Delsarte–Yudin bounds for 92 particles on the sphere S⁴ with the Riesz repulsion 1/r⁴

N = 92 classical particles lie on the unit sphere in ℝ⁵, and r is the chord between two. The energy E sums 1/r⁴ over all 4186 pairs, and E₀ is its minimum.

Bounds are rounded outwards (lower ones down, upper ones up). Gaps come from the printed bounds, and shares of the gap are rounded so that they add up.

With t = x·y = 1 − r²/2, a pair has f(t) = 1/(2 − 2t)². The zonal polynomials of S⁴ are P₁ = t, P₂ = (5t² − 1)/4, P₃ = (7t³ − 3t)/4, P₄ = (21t⁴ − 14t² + 1)/8, P₅ = (33t⁵ − 30t³ + 5t)/8, P₆ = (429t⁶ − 495t⁴ + 135t² − 5)/64, P₇ = (715t⁷ − 1001t⁵ + 385t³ − 35t)/64, … By the addition theorem, each structure factor S_k = 1 + (1/46) Σ_pairs P_k(t) is a sum of squares. For h = Σ c_k P_k,
E = 4232 c₀ − 46 h(1) + Σ_pairs (f − h) + 46 Σ_(k≥1) c_k S_k,
so E₀ ≥ 4232 c₀ − 46 h(1) if h ≤ f and c₁, c₂, … ≥ 0.

Where should h touch f? The uniform moments are ⟨t^j⟩ = 0, 1/5, 0, 3/35, 0, 1/21, 0, 1/33, … If S₁ to S_m vanished, a particle's 91 partners would have Σ t^j = 92⟨t^j⟩ − 1 = −1, 87/5, −1, 241/35, −1, 71/21, −1, 59/33, … up to j = m. Rule m, the Gauss or Radau quadrature for these sums, puts w partners at each root t of a polynomial. As f's derivatives are nonnegative, its Hermite interpolant there is an h ≤ f. Each has c_k ≥ 0, and proves E₀ ≥ 46 Σ w f. The last column is the rule's own 1 + Σ w P_(m+1)(t), which no real configuration can make negative. All entries are calculated from the unrounded t and w.
m | polynomial | t (w) | f(t) | lower bound | S_(m+1)
1 | 91t + 1 | −0.011 (91) | 0.2446 | 1023 | −22
2 | (t + 1)(225t − 41) | −1 (14.87), 0.182 (76.13) | 0.06250, 0.3738 | 1351 | −23
3 | 215t² + 10t − 41 | −0.461 (44.22), 0.414 (46.78) | 0.1172, 0.7282 | 1805 | −9.2
4 | (t + 1)(287t² − 62t − 41) | −1 (4.3), −0.285 (51.06), 0.501 (35.64) | 0.06250, 0.1514, 1.004 | 2014 | −9.4
5 | 252t³ + 35t² − 98t − 5 | −0.673 (19.48), −0.050 (46.76), 0.585 (24.76) | 0.08932, 0.2266, 1.448 | 2216 | −3.9
6 | (t + 1)(651t³ − 77t² − 217t + 11) | −1 (1.55), −0.547 (26.28), 0.050 (42.37), 0.615 (20.8) | 0.06250, 0.1044, 0.2771, 1.690 | 2287.7 | −2.6
7 | 441t⁴ + 210t³ − 224t² − 70t + 11 | −0.814 (7.1), −0.410 (27.95), 0.118 (37.15), 0.630 (18.8) | 0.07594, 0.1257, 0.3217, 1.827 | 2316.3 | 1.4
At m = 8, the rule has a root outside (−1, 1). Rule 7 has S₉ = 5.5, S₁₀ = 0.52, S₁₁ = −2.5, S₁₂ = 1.5, S₁₃ = 1.5.

For an explicit h of degree 6, round the nodes to −1, −0.5, −0.5, 0.1, 0.1, 0.6, 0.6 (doubled where h is tangent). Calculated unrounded and shown to 4 decimals, f's divided differences are
order 0: 0.0625, 0.1111, 0.1111, 0.3086, 0.3086, 1.5625, 1.5625
order 1: 0.0972, 0.1481, 0.3292, 0.6859, 2.5077, 7.8125
order 2: 0.1019, 0.3018, 0.5944, 3.6437, 10.6096
order 3: 0.1818, 0.4877, 2.7721, 13.9318
order 4: 0.2782, 2.0767, 10.1452
order 5: 1.1241, 7.335
order 6: 3.8818
h = 0.0625 + 0.0972(t + 1) + 0.1019(t + 1)(t + 0.5) + 0.1818(t + 1)(t + 0.5)² + 0.2782(t + 1)(t + 0.5)²(t − 0.1) + 1.1241(t + 1)(t + 0.5)²(t − 0.1)² + 3.8818(t + 1)(t + 0.5)²(t − 0.1)²(t − 0.6)
= 0.2461 + 0.5669t + 0.5878t² − 0.2484t³ + 1.4475t⁴ + 5.7823t⁵ + 3.8818t⁶
= 0.6726 + 1.8371 P₁ + 2.6538 P₂ + 2.8618 P₃ + 2.2577 P₄ + 1.4018 P₅ + 0.5791 P₆.
Here f − h = (t + 1)(t + 0.5)²(t − 0.1)²(t − 0.6)² f⁽⁷⁾(ξ)/5040 ≥ 0, h(1) = 12.2639 and E₀ ≥ 2282.

Rule 7 violates S₁₁ ≥ 0. Linear programs go further, with h ≤ f proved in interval arithmetic.
degree | k > 7 held at S_k ≈ 0 | nearest shells t (w) with w ≥ 0.01, uncertified | lower bound | next S_k ≤ −0.002 (k ≤ 24) | seconds
11 | 11 | −0.222 (18.09), 0.154 (32.07), 0.634 (18.24) | 2321.5 | S₁₂ = −0.59 | 0.07
12 | 11, 12 | −0.172 (16.58), 0.16 (30.65), 0.634 (18.19) | 2321.7 | S₁₃ = −0.071 | 0.05
13 | 11, 12, 13 | −0.142 (13.91), 0.163 (30.05), 0.634 (18.17) | 2321.8 | – | 0.06

The best of 1000 numerical descents has, numerically, 46 kinds of site, with t from −0.975 to 0.714. Its verified energy gives 2321.8 ≤ E₀ ≤ 2349.0. Relative to the upper bound, the gap is 56% at degree 1, 42% at 2, 23% at 3, 14% at 4, 5.7% at 5, 2.6% at 6, 1.4% at 7, 1.2% at 11, 1.2% at 12 and 1.2% at 13.

Of the remaining gap of 27.2, Σ (f − h) supplies 48.6% (all shares are uncertified, and from unrounded values). Here the trial's pairs are assigned to the relaxed optimum's nearest shell in t:
r | partners, relaxed | partners, trial | share of gap
0.855 | 18.2 | 18.63 | 37.2%
1.294 | 30.1 | 28.7 | 3.6%
1.511 | 13.9 | 13.22 | 0.1%
1.615 | 4.71 | 8.8 | under 0.1%
1.738 | 19.2 | 16.33 | 0.4%
1.922 | 5.00 | 5.33 | 7.3%
The S_k supply 51.4%, with 12.5% from those that the next table leaves out. Forbidding P_k at degree 13 adds the last column to the relative gap. A 0 means zero within the solvers' tolerance.
k | c_k | relaxed S_k | trial S_k | share of gap | loss
1 | 2.01 | 0 | 6.0×10⁻⁶ | under 0.1% | 79%
2 | 3.08 | 0 | 0.00038 | 0.2% | 51%
5 | 2.18 | 0 | 0.0069 | 2.6% | 12%
6 | 1.14 | 0 | 0.038 | 7.3% | 3.8%
7 | 0.432 | 0 | 0.31 | 22.8% | 0.96%
8 | 0 | 2.1 | 2.4 | 0% | 0
9 | 0 | 4.0 | 2.6 | 0% | 0
10 | 0 | 0.35 | 0.73 | 0% | 0
13 | 0.0454 | 0 | 0.78 | 6.0% | 0.0061%

No slack term can exceed the gap, so a ground state has every r ≥ 0.4 (by interval bounds on the last f − h; the trial's least is 0.756) and S₁ ≤ 27.2/(46c₁) ≤ 0.30, or |Σx| ≤ 5.3.